Sum-rule bounds on the π polarizability of selenophene

Selenophene, C₄H₄Se, is the planar ring Se–CH–CH–CH–CH, numbered 1 to 5 in that order. The ring atoms lie on a circle in the yz plane, with z pointing from its centre to Se1 and numbers increasing from +z towards +y, and outside bonds are radial. Its bonds, and their symmetric copies, are Se1–C2 = 1.86, C2–C3 = 1.38, C3–C4 = 1.43 and C–H = 1.09 Å. Ĥ is the Coulomb Hamiltonian of 6 π electrons (56 more are frozen) in 5 orbitals: π₁² π₂² π₃² of Hartree–Fock (RHF) in cc-pVDZ, and the 2 virtual π combinations closest to the STO-3G space. Its rounded integrals define a finite-basis problem, not the continuum one. Energies are in Eh, with totals counted from E(RHF) = −2553.578 Eh. The Fock levels are π₁ −0.499 (24% on Se1), π₂ −0.327 (36% each on C2 and C5), π₃ −0.324 (64% on Se1), π₄ 0.205 (32% each on C2 and C5) and π₅ 0.359 (36% each on C3 and C4). Percentages are uncertified weights of orbitals on atoms and, below, of vectors in excitations i → a of the RHF determinant (only the largest are listed).

ψ is the lowest of 28 ¹A₁ states (in C₂v). An excited state n, at ω above it, has strength s = |⟨n|Z|ψ⟩|², where Z sums the electrons' coordinates. Bound α_zz = 2Σs/ω, and likewise α_yy, in atomic units, from the sums m_k = Σsωᵏ, which are expectation values in ψ, and a sharp floor under ω. Bounds are rounded outwards. Widths are taken from the printed bounds; other table entries, intermediate steps and diagnostics use unrounded values.

Z takes ψ into 27 excited ¹A₁ states, as 62% π₃ → π₄ and 30% π₂ → π₅. The lowest (61% π₃ → π₄) has ω ≥ Δ = 0.286. Both ψ and Δ come from an untimed diagonalization, and are then verified. The sums are m₀ = 4.08735, m₁ = 1.72330, m₂ = 0.774495 and m₃ = 0.372389. Putting every ω at Δ gives Unsöld's α_zz ≤ 2m₀/Δ = 8.1747/0.286 ≈ 28.6. The mean is a₁ = m₁/m₀ = 0.42162, so by convexity α_zz ≥ 8.1747/0.42162 ≈ 19.3. With the variance b₁² = m₂/m₀ − a₁² ≈ 0.01172, the worst case is a 2×2 matrix with elements a₁, b₁ and a* that has one level at Δ. That needs a* = 0.286 + 0.01172/(0.42162 − 0.286) ≈ 0.3724, so α_zz ≤ 8.1747/(0.42162 − 0.01172/0.3724) ≈ 21.0. From m₃ the true element is a₂ ≈ 0.5351, and 8.1747/(0.42162 − 0.01172/0.5351) ≈ 20.45 is a lower bound again. In general the sums through m_2k fix k Lanczos steps, and α_zz = 2m₀/(a₁ − b₁²/(a₂ − b₂²/…)). As the derivatives of 1/ω alternate in sign, this is too low when cut off after a_k (Gauss), and too high when closed by the a* that puts a pole at Δ (Radau):
k | a_k | b_k | a* | α_zz ≥ | ≤ | width/middle
1 | 0.4216 | 0.1083 | 0.3724 | 19.3 | 21.0 | 8.4%
2 | 0.5351 | 0.2383 | 0.6351 | 20.45 | 20.68 | 1.1%
3 | 0.8912 | 0.3062 | 0.6520 | 20.604 | 20.639 | 0.17%
4 | 1.141 | 0.4647 | 0.7273 | 20.6221 | 20.6296 | 0.036%
5 | 1.078 | 0.5930 | 1.288 | 20.6265 | 20.6286 | 0.010%

The 5 steps take 0.9 ms. At k = 2, Gauss puts the rounded strengths 2.993 at 0.356 and 1.095 at 0.601, and Radau 1.239 at 0.286, 2.736 at 0.466 and 0.113 at 0.840. The uncertified spectrum's main lines are 0.903 at 0.287 (61% π₃ → π₄), 1.34 at 0.371 (25% π₁ → π₄) and 1.61 at 0.505 (47% π₂ → π₅). Radau's pole at Δ gives 42% of its bound, and the real level 31% of α_zz. The upper side has 22% of the unrounded slack. The oscillator strengths sum to 2m₁ = 3.45, against 6 active electrons.

Y takes ψ into 22 excited ¹B₂ states, as 72% π₂ → π₄ and 23% π₃ → π₅. The lowest (86% π₂ → π₄) has ω ≥ Δ = 0.375. Here m₀ = 3.020, so α_yy ≤ 6.040/0.375 ≈ 16.2, and then:
k | a_k | b_k | a* | α_yy ≥ | ≤ | width/middle
1 | 0.4245 | 0.06848 | 0.4697 | 14.22 | 14.58 | 2.5%
2 | 0.7715 | 0.3100 | 0.6934 | 14.434 | 14.481 | 0.33%
3 | 0.8165 | 0.3037 | 1.124 | 14.4720 | 14.4772 | 0.036%

By each table's last row, the difference α_zz − α_yy lies in [6.1493, 6.1566], and its sign is settled at k = 1. At a frequency ν < 0.286, 2/ω becomes 1/(ω − ν) + 1/(ω + ν). At k = 5, the ν² coefficient of α_zz lies in [155.50, 155.92], and α_zz(ν) in:
ν | k = 1 | k = 2 | k = 5
0.086 | [20.2, 22.4] | [21.56, 21.96] | [21.8590, 21.8657]
0.17 | [23.1, 28.3] | [25.7, 27.3] | [26.767, 26.838]
0.26 | [31.2, 77.5] | [40.4, 67.3] | [53.2, 59.8]